4-state Potts model on the hcp lattice, with J₁, J₁′, J₂ and J₃

The infinite hcp lattice consists of the integer points (x, y, z) with x − y ≡ 0 mod 3 for even z and x − y ≡ 1 mod 3 for odd z, with metric R² = x² + xy + y² + 2z². Each site has one of 4 colours s, and H = Σ J δ(sᵢ, sⱼ), counting each pair once, with couplings labelled by symmetry class.

class | R² | example | pairs per site
1 | 3 | (0,0,0) to (1,1,0), Δz = 0 | 3
1′ | 3 | (0,0,0) to (1,0,1), Δz = ±1 | 3
2 | 6 | (0,0,0) to (0,2,1) | 3
3 | 8 | (0,0,0) to (0,0,2) | 1

Bound the ground-state energy per site, E₀, for (J₁, J₁′, J₂, J₃) = (3, 3, 1, 2), (−20, 11, −12, 3), (3, −1, 2, 1), (4, −3, −2, 2), (6, 1, 1, −3) and (5, 3, 1, −1).

With spatial averages P = ⟨δ(sᵢ, sⱼ)⟩, the energy per site is E = 3J₁P₁ + 3J₁′P₁′ + 3J₂P₂ + J₃P₃. An inequality that holds in every state of a small cluster can be averaged over all the cluster's symmetry images. That makes it a linear constraint on these moments in any configuration, periodic or not. Below, a, b, c, … are the values on a cluster's sites, in order, and brackets give the classes of their pairs. Each step adds a constraint that the last optimum violates, and minimizes E again. The steps were picked from a wider search, with the final certificate known.

For (3, 3, 1, 2), E = 9P₁ + 9P₁′ + 3P₂ + 2P₃. Term by term, E ≥ 0 at the moments (P₁, P₁′, P₂, P₃) = (0, 0, 0, 0).
On the triangular bipyramid a (1,0,−1), b (2,−1,0), c (0,0,0), d (1,1,0), e (1,0,1) [bc, bd, cd in class 1; ab, ac, ad, be, ce, de in 1′; ae in 3], unit weights give ⟨Σ N²⟩ = 5 + 6P₁ + 12P₁′ + 2P₃ ≥ 4+1+1+1, or L₁ = −1 + 3P₁ + 6P₁′ + P₃ ≥ 0. Here N is the total weight of the sites of one colour, and 4 integers with a given sum have the least Σ N² when as equal as possible. It was −1 at the last optimum; now linear programming gives E ≥ 3/2 at (0, 1/6, 0, 0).
On the 5-site cluster a (0,0,0), b (1,1,0), c (−1,2,0), d (1,0,1), e (0,2,1) [ab, ac, bc, de in 1; ad, bd, be, ce in 1′; ae, cd in 2], unit weights give ⟨Σ N²⟩ = 5 + 8P₁ + 8P₁′ + 4P₂ ≥ 4+1+1+1, or L₂ = −1 + 4P₁ + 4P₁′ + 2P₂ ≥ 0. It was −1/3; now E ≥ 2 at (0, 1/6, 1/6, 0).
On the regular octahedron a (0,0,0), b (1,1,0), c (−1,2,0), d (1,0,1), e (−1,1,1), f (0,2,1) [ab, ac, bc, de, df, ef in 1; ad, ae, bd, bf, ce, cf in 1′; af, be, cd in 2], unit weights give ⟨Σ N²⟩ = 6 + 12P₁ + 12P₁′ + 6P₂ ≥ 4+4+1+1, or L₃ = −2 + 6P₁ + 6P₁′ + 3P₂ ≥ 0. It was −1/2; now E ≥ 5/2 at (0, 1/6, 1/3, 0).
The certificate is E − 5/2 = (1/2)L₁ + L₃ + (3/2)P₁ + (3/2)P₃, in which no term is negative. From above, a search of periodic cells suggests colour 1 where 2x − z ≡ 0, 3 mod 8; colour 2 for 4, 7; colour 3 for 2, 5; otherwise colour 4 (8-site cell). Per cell 0 of 24, 4 of 24, 8 of 24 and 0 of 8 pairs are alike, which matches the optimum, so E₀ = 5/2.
Relative to the ordering energy (a uniformly random configuration’s energy minus this one’s), 23/4 − 5/2 = 13/4, the gap went 77%, 31%, 15%, 0, and dropping one constraint reopens it to 15% (L₁) or 15% (L₃). For general couplings the multipliers are (J₁′ − 2J₂)/2 on L₁, J₂ on L₃, (6J₁ − 3J₁′ − 6J₂)/2 on P₁ and (2J₂ + 2J₃ − J₁′)/2 on P₃. Varying J₃ alone, the proof holds for J₃ ≥ 1/2. Below 1/2 the structure is beaten by colour 1 where y + 2z ≡ 0 mod 4; colour 2 for 1; colour 3 for 3; otherwise colour 4 (8-site cell), with moments (0, 0, 2/3, 1).

For (−20, 11, −12, 3), E = −60P₁ + 33P₁′ − 36P₂ + 3P₃. With L₁ to L₃, E ≥ −96 at (1, 0, 1, 0).
On (0,0,0), (1,1,0), (0,2,1) [ab in 1; bc in 1′; ac in 2], weights −1, 1, 1 give ⟨Σ N²⟩ = 3 − 2P₁ + 2P₁′ − 2P₂ ≥ 1, or L₄ = 1 − P₁ + P₁′ − P₂ ≥ 0. It was −1; now E ≥ −63 at (1, 1, 1, 0).
On (0,0,0), (1,0,1), (0,0,2) [ab, bc in 1′; ac in 3], weights 1, −1, 1 give ⟨Σ N²⟩ = 3 − 4P₁′ + 2P₃ ≥ 1, or L₅ = 1 − 2P₁′ + P₃ ≥ 0. It was −1; now E ≥ −123/2 at (1, 1/2, 1/2, 0).
The certificate is E + 123/2 = 36L₄ + (3/2)L₅ + 24(1 − P₁) + (3/2)P₃. Take colour 1 where z ≡ 0, 3 mod 4; otherwise colour 2 (4-site cell). Per cell 12 of 12, 6 of 12, 6 of 12 and 0 of 4 pairs are alike, which matches the optimum, so E₀ = −123/2.
Relative to the ordering energy, −15 + 123/2 = 93/2, the gap went 74%, 3.2%, 0, and dropping one constraint reopens it to 74% (L₄) or 3.2% (L₅). The simpler choice of colour 1 everywhere has moments (1, 1, 1, 1), so the certificate's nonzero term is P₃ = 1, and it lies (3/2)·1 = 3/2 above the lower bound.

For (3, −1, 2, 1), E = 9P₁ − 3P₁′ + 6P₂ + P₃. With L₁ to L₅, E ≥ −2 at (0, 1, 0, 1).
On (0,0,0), (1,1,0), (1,0,1) [ab in 1; ac, bc in 1′], weights 1, 1, −1 give ⟨Σ N²⟩ = 3 + 2P₁ − 4P₁′ ≥ 1, or L₆ = 1 + P₁ − 2P₁′ ≥ 0. It was −1; now E ≥ −3/2 at (0, 1/2, 0, 0).
On the regular tetrahedron a (2,−1,0), b (0,0,0), c (1,1,0), d (1,0,1) [ab, ac, bc in 1; ad, bd, cd in 1′], weights 1, 1, 1, −1 give ⟨Σ N²⟩ = 4 + 6P₁ − 6P₁′ ≥ 1+1, or L₇ = 1 + 3P₁ − 3P₁′ ≥ 0. It was −1/2; now E ≥ −1 at (0, 1/3, 0, 0).
The certificate is E + 1 = L₇ + 6P₁ + 6P₂ + P₃. Take colour 1 at (0,0,0), (1,0,3); colour 2 at (1,0,1), (0,0,2); colour 3 at (3,0,0), (0,2,3); otherwise colour 4, with periods (1,1,2), (1,1,−2), (−2,4,0) (8-site cell). Per cell 0 of 24, 8 of 24, 0 of 24 and 0 of 8 pairs are alike, which matches the optimum, so E₀ = −1.
Relative to the ordering energy, 13/4 + 1 = 17/4, the gap went 24%, 12%, 0, and dropping one constraint reopens it to 12% (L₇). For general couplings the multipliers are −J₁′ on L₇, 3J₁ + 3J₁′ on P₁, 3J₂ on P₂ and J₃ on P₃. Varying J₃ alone, the proof holds for J₃ ≥ 0. Below 0 the structure is beaten by colour 1 at (0,0,0), (2,1,1); colour 2 at (1,1,0), (1,0,1); colour 3 at (0,3,0), (1,3,1); otherwise colour 4, with periods (0,0,2), (2,2,0), (−2,4,0) (8-site cell), with moments (0, 1/3, 0, 1).

For (4, −3, −2, 2), E = 12P₁ − 9P₁′ − 6P₂ + 2P₃. With L₁ to L₇, E ≥ −9 at (0, 1/3, 1, 0).
On the sites of L₄, weights 1, 1, −1 give ⟨Σ N²⟩ = 3 + 2P₁ − 2P₁′ − 2P₂ ≥ 1, or L₈ = 1 + P₁ − P₁′ − P₂ ≥ 0. It was −1/3; now E ≥ −7 at (0, 1/3, 2/3, 0).
On the tetrahedron a (0,0,0), b (1,1,0), c (−1,2,0), d (1,0,1) [ab, ac, bc in 1; ad, bd in 1′; cd in 2], weights 1, 1, 1, −1 give ⟨Σ N²⟩ = 4 + 6P₁ − 4P₁′ − 2P₂ ≥ 1+1, or L₉ = 1 + 3P₁ − 2P₁′ − P₂ ≥ 0. It was −1/3; now E ≥ −6 at (1/15, 2/15, 14/15, 0).
On (0,0,0), (0,2,1), (0,0,2) [ab, bc in 2; ac in 3], weights 1, −1, 1 give ⟨Σ N²⟩ = 3 − 4P₂ + 2P₃ ≥ 1, or L₁₀ = 1 − 2P₂ + P₃ ≥ 0. It was −13/15; now E ≥ −11/2 at (1/6, 1/2, 1/2, 0).
On the sites of L₂, weights 1, 1, 1, −1, −1 give ⟨Σ N²⟩ = 5 + 8P₁ − 8P₁′ − 4P₂ ≥ 1, or L₁₁ = 1 + 2P₁ − 2P₁′ − P₂ ≥ 0. It was −1/6; now E ≥ −21/4 at (0, 1/4, 1/2, 0).
On the tetrahedron a (0,2,−1), b (0,0,0), c (3,0,0), d (0,2,1) [ab, bd in 2; ad in 3; ac, cd in a further class 4, with R² = 9; bc in a further class 4′, with R² = 9], weights 1, −1, 1, 1 give ⟨Σ N²⟩ = 4 − 4P₂ + 2P₃ + 4P₄ − 2P₄′ ≥ 1+1, or 1 − 2P₂ + P₃ + 2P₄ − P₄′ ≥ 0. On a (0,0,0), b (1,1,0), c (−1,2,0), d (0,3,0), e (1,0,1), f (−1,1,1), g (0,2,1) [ab, ac, bc, bd, cd, ef, eg, fg in 1; ae, af, be, bg, cf, cg, dg in 1′; ag, bf, ce in 2; de, df in 4; ad in 4′], weights 1, 1, 1, 1, −1, −1, −1 give ⟨Σ N²⟩ = 7 + 16P₁ − 14P₁′ − 6P₂ − 4P₄ + 2P₄′ ≥ 1, or 3 + 8P₁ − 7P₁′ − 3P₂ − 2P₄ + P₄′ ≥ 0. Adding these two cancels P₄ and P₄′ and leaves L₁₂ = 4 + 8P₁ − 7P₁′ − 5P₂ + P₃ ≥ 0. It was −1/4; now E ≥ −5 at (0, 1/3, 1/3, 0).
The certificate is E + 5 = L₁₁ + L₁₂ + 2P₁ + P₃. Take colour 1 where 2x − z ≡ 0, 3 mod 6; colour 2 for 1, 2; otherwise colour 3 (6-site cell). Per cell 0 of 18, 6 of 18, 6 of 18 and 0 of 6 pairs are alike, which matches the optimum, so E₀ = −5.
Relative to the ordering energy, −1/4 + 5 = 19/4, the gap went 84%, 42%, 21%, 11%, 5.3%, 0, and dropping one constraint reopens it to 5.3% (L₁₂). Dropping just L₁₁ costs nothing. As P₂ = 1/3 + (7/3)L₁₁ − (2/3)L₁₂ + (2/3)P₁ + (2/3)P₃, any configuration within ε of E₀ has 1/3 − (2/3)ε ≤ P₂ ≤ 1/3 + (7/3)ε.

For (6, 1, 1, −3), E = 18P₁ + 3P₁′ + 3P₂ − 3P₃. With L₁ to L₁₂, E ≥ −2 at (0, 1/3, 0, 1).
The certificate is E + 2 = (1/2)L₃ + 15P₁ + (3/2)P₂ + 3(1 − P₃). Take colour 1 at (0,0,0), (2,1,1); colour 2 at (1,1,0), (1,0,1); colour 3 at (0,3,0), (1,3,1); otherwise colour 4, with periods (0,0,2), (2,2,0), (−2,4,0) (8-site cell). Per cell 0 of 24, 8 of 24, 0 of 24 and 8 of 8 pairs are alike, which matches the optimum, so E₀ = −2.
Relative to the ordering energy, 21/4 + 2 = 29/4, dropping one constraint reopens the gap to 3.4% (L₃). As P₁′ = 1/3 + (1/6)L₃ − P₁ − (1/2)P₂, any configuration within ε of E₀ has 1/3 − (1/3)ε ≤ P₁′ ≤ 1/3 + (1/3)ε.

For (5, 3, 1, −1), E = 15P₁ + 9P₁′ + 3P₂ − P₃. With L₁ to L₁₂, E ≥ 1 at (0, 0, 2/3, 1).
The certificate is E − 1 = L₃ + 9P₁ + 3P₁′ + (1 − P₃). Take colour 1 where y + 2z ≡ 0 mod 4; colour 2 for 1; colour 3 for 3; otherwise colour 4 (8-site cell). Per cell 0 of 24, 0 of 24, 16 of 24 and 8 of 8 pairs are alike, which matches the optimum, so E₀ = 1.
Relative to the ordering energy, 13/2 − 1 = 11/2, dropping one constraint reopens the gap to 9.1% (L₃). The simpler choice of colour 1 where 2x − z ≡ 0, 3 mod 6; colour 2 for 1, 2; otherwise colour 3 (6-site cell) has moments (0, 1/3, 1/3, 0), so the certificate's nonzero terms are L₃ = 1, P₁′ = 1/3 and 1 − P₃ = 1, and it lies 1 + 3·(1/3) + 1 = 3 above the lower bound.

The searches whose results were kept took 0.5 s.